Dicke model of 10 + 5 + 4 qubits

Qubits with Pauli matrices X, Y, Z form groups of N = 10, 5 and 4, and Σₛ sums over group s. They couple to an untruncated mode through q = a + a† and yₛ = ΣₛXᵢ/√Nₛ. In units of a's quantum,
H = a†a + 0.25Σ₁Zᵢ + 0.75Σ₂Zᵢ + 2Σ₃Zᵢ + 0.5qy₁ + 0.3qy₂ + 0.6qy₃.
Enclose the ground energy E over all spin sectors, and ⟨q²⟩.

Bounds are rounded outwards (lower ones down, upper ones up), and product states' energies are rounded up. Gaps come from the printed numbers.

With |A|² = A†A, a†a = |a − a†|²/4 + q²/4 − 1/2, so the commuting coordinates x = (q, y₁, y₂, y₃) have the potential xᵀKx/4, with K = [1, 1, 0.6, 1.2; 1, 0, 0, 0; 0.6, 0, 0, 0; 1.2, 0, 0, 0]. The qubits' splittings are Δ = 0.5, 1.5, 4. If each group were an oscillator (Holstein–Primakoff), the squared frequencies would be the eigenvalues of diag(1, 0.5, 1.5, 4)(K + diag(0, 0.5, 1.5, 4)), so z⁴ − 19.5z³ + 52.2625z² − 17.2625z − 14.4 = 0 and z ≈ −0.368, 0.936, 2.56, 16.4. A negative root means that ⟨X⟩ = 0 is unstable at large N, so there is no estimate. A product state with ⟨X⟩ = 0.961, 0.702, 0.637, and each mode in its best Gaussian state, gives E ≤ −17.1178. Ritz's method on 2730 permutation-symmetric states about it gives E ≤ −17.1809, a gain of C ≈ 0.0631.

From below, subtract |A|²/4 for one operator A on each mode and each qubit, as if the ground state were a Gaussian in x.
For a: A = (a − a†) + 0.86q + 1.259y₁ + 0.325y₂ + 0.307y₃. Its commutator leaves (0.86 − 1)/2 = −0.07.
For a qubit of group 1: A = −icY + 1.346(X − y₁/√10) + (0.163q + 0.34y₁ − 0.049y₂ − 0.016y₃)/√10. Its own X has the weight 1.346 + (0.34 − 1.346)/10 = 1.2454, so c = 0.5/1.2454 ≈ 0.40148 makes the commutator supply 0.25Z. In the sum over the group, Σ(X − y/√N)² = N − y² and its cross terms cancel, so the group costs 10(c² + 1.346²)/4 ≤ 4.9323.
For a qubit of group 2: A = −icY + 1.455(X − y₂/√5) + (0.241q − 0.281y₁ + 1.416y₂ − 0.018y₃)/√5. Its own X has the weight 1.455 + (1.416 − 1.455)/5 = 1.4472, so c = 1.5/1.4472 ≈ 1.0365, and the cost is 5(c² + 1.455²)/4 ≤ 3.9892.
For a qubit of group 3: A = −icY + 2.284(X − y₃/√4) + (0.416q − 0.171y₁ − 0.033y₂ + 2.262y₃)/√4. Its own X has the weight 2.284 + (2.262 − 2.284)/4 = 2.2785, so c = 4/2.2785 ≈ 1.75554, and the cost is 4(c² + 2.284²)/4 ≤ 8.2986.
Let W's rows be the linear forms in x that end each A. What is left of K is
K + diag(0, 1.346², 1.455², 2.284²) − WᵀW = [0.002694, 0.000697, 0.000959, 0.001934; 0.000697, 0.002833, −0.000262, 0.000671; 0.000959, −0.000262, 0.002854, −0.000425; 0.001934, 0.000671, −0.000425, 0.005183].
That is positive semidefinite, with the nonzero pivots 0.0027, 0.0027, 0.0024, 0.0033, so E ≥ −0.07 − 4.9323 − 3.9892 − 8.2986 = −17.2901.

With more digits, and with parts of W left out:
restriction | lower bound | gap/C | time
no x in the mode's A (adiabatic) | −17.618 | 6.9 | 20 ms
W diagonal | −19.737 | 41 | 20 ms
no q in the qubits' A | −17.495 | 5.0 | 20 ms
no y in the mode's A | −17.610 | 6.8 | 20 ms
no restriction | −17.2742 | 1.5 | 20 ms

Re-optimized squares give H + 0.05q² ≥ −16.0748 and H − 0.01q² ≥ −17.6023. Subtracting E ≤ −17.1809 and dividing shows 22.122 ≤ ⟨q²⟩ ≤ 42.14 in the ground state, where a's vacuum has 1.

With one thing changed, and C taken afresh in each row:
change | product state's ⟨X⟩ | its energy | oscillator estimate | E | gap/C
mode–qubit couplings × 0.25 | 0, 0, 0 | −14.250000 | −14.268026 | [−14.267985, −14.267974] | 6.1e-4
× 0.5 | 0, 0, 0 | −14.25000 | −14.33870 | [−14.33682, −14.33626] | 0.0065
× 0.75 | 0.797, 0.349, 0.298 | −14.589 | unstable | [−14.781, −14.702] | 0.70
× 1.5 | 0.994, 0.936, 0.912 | −29.287 | unstable | [−29.400, −29.307] | 4.7
× 2 | 0.998, 0.98, 0.971 | −49.0727 | unstable | [−49.1549, −49.0801] | 10
each N × 4 | 0.961, 0.702, 0.637 | −68.471 | unstable | [−68.623, −68.533] | 1.5
each N × 20 | 0.961, 0.702, 0.637 | −342.356 | unstable | [−342.507, −342.418] | 1.4